Bosons at fillings 1, 3/2 and 6 of graphene's N = 1 Landau level, with softened Coulomb repulsion

Spinless bosons on the infinite plane are confined to graphene's N = 1 Landau level, with ν particles per flux quantum. Lengths are in magnetic lengths. The Coulomb law is softened over a length 0.8. The pair potential is v(r) = 1/√(r² + 0.64), with transform v̂(k) = 2π exp(−0.8k)/k. The level's form factor is F = 1 − (1/4)x, with x = k². We bound ε, the least interaction energy per particle less the uniform mean field, in this projected model.

Bounds are rounded outwards: lower ones down, and upper ones (the trial states' energies) up. Gaps and percentages come from the printed numbers.

The guiding centres Rⱼ have a structure factor s = ⟨|Σⱼ exp(ik·Rⱼ)|²⟩/N ≥ 0, averaged over angles and without the mean density's peak. Write x = k² and [f] = ∫s f exp(−x/2) dx. A particle has on average aₘ = 2ν − 2(−1)ᵐ + [Lₘ] ≥ 0 partners of relative angular momentum m, with Laguerre's Lₘ(x). The statistics make aₘ = 0 for odd m. With U = (1 − (1/4)x)² v̂/(4π), ε = ε₀ + [U]/2, where ε₀ = −½∫U exp(−x/2) dx = −0.2905, rounded down. Since s ≥ 0, any W ≤ U has [W] ≤ [U]. A certificate is a W whose moment the constraints bound from below. Interval arithmetic proves each inequality for all x > 0.

ν = 1. No short certificate was found that gains much.

ν = 3/2. No short certificate was found that gains much.

ν = 6. No short certificate was found that gains much.

From above, a condensate with one vortex in each cell of area 2π has ε = νΣU(G²) exp(−G²/2), over nonzero reciprocal vectors. The triangular lattice's first shells, of six each, have G² = 4π/√3 times 1, 3 and 4, where U = 0.01425, 0.05061 and 0.04880. The table sums all shells, unrounded, and its rectangular lattice is the best of 93 shapes tried.

State | ν = 1 | ν = 3/2 | ν = 6
triangular vortex lattice | 0.003 | 0.004 | 0.014
square vortex lattice | 0.002 | 0.003 | 0.011
rectangular vortex lattice, sides 1 : √2.75 | 0.001 | 0.001 | 0.004

Optimized lower bounds follow, first from the pair constraints up to a given m, and last with one group of them left out.

Constraints | ν = 1 | ν = 3/2 | ν = 6 | Time
s ≥ 0 alone | −0.291 | −0.291 | −0.291 | –
m ≤ 1 | −0.291 | −0.291 | −0.291 | 0.03 s
m ≤ 3 | −0.291 | −0.291 | −0.291 | 0.03 s
m ≤ 5 | −0.290 | −0.290 | −0.288 | 0.04 s
m ≤ 7 | −0.290 | −0.290 | −0.288 | 0.04 s
m ≤ 11 | −0.290 | −0.290 | −0.288 | 0.06 s
m ≤ 15 | −0.290 | −0.290 | −0.288 | 0.08 s
m ≤ 19 | −0.290 | −0.290 | −0.288 | 0.1 s
m ≤ 19 without the statistics' zeros | −0.291 | −0.291 | −0.291 | –
m ≤ 19 without aₘ ≥ 0 | −0.290 | −0.290 | −0.288 | –

With gaps relative to |ε₀|:
At ν = 1, −0.290 ≤ ε ≤ 0.001 (100.2%).
At ν = 3/2, −0.290 ≤ ε ≤ 0.001 (100.2%).
At ν = 6, −0.288 ≤ ε ≤ 0.004 (101%).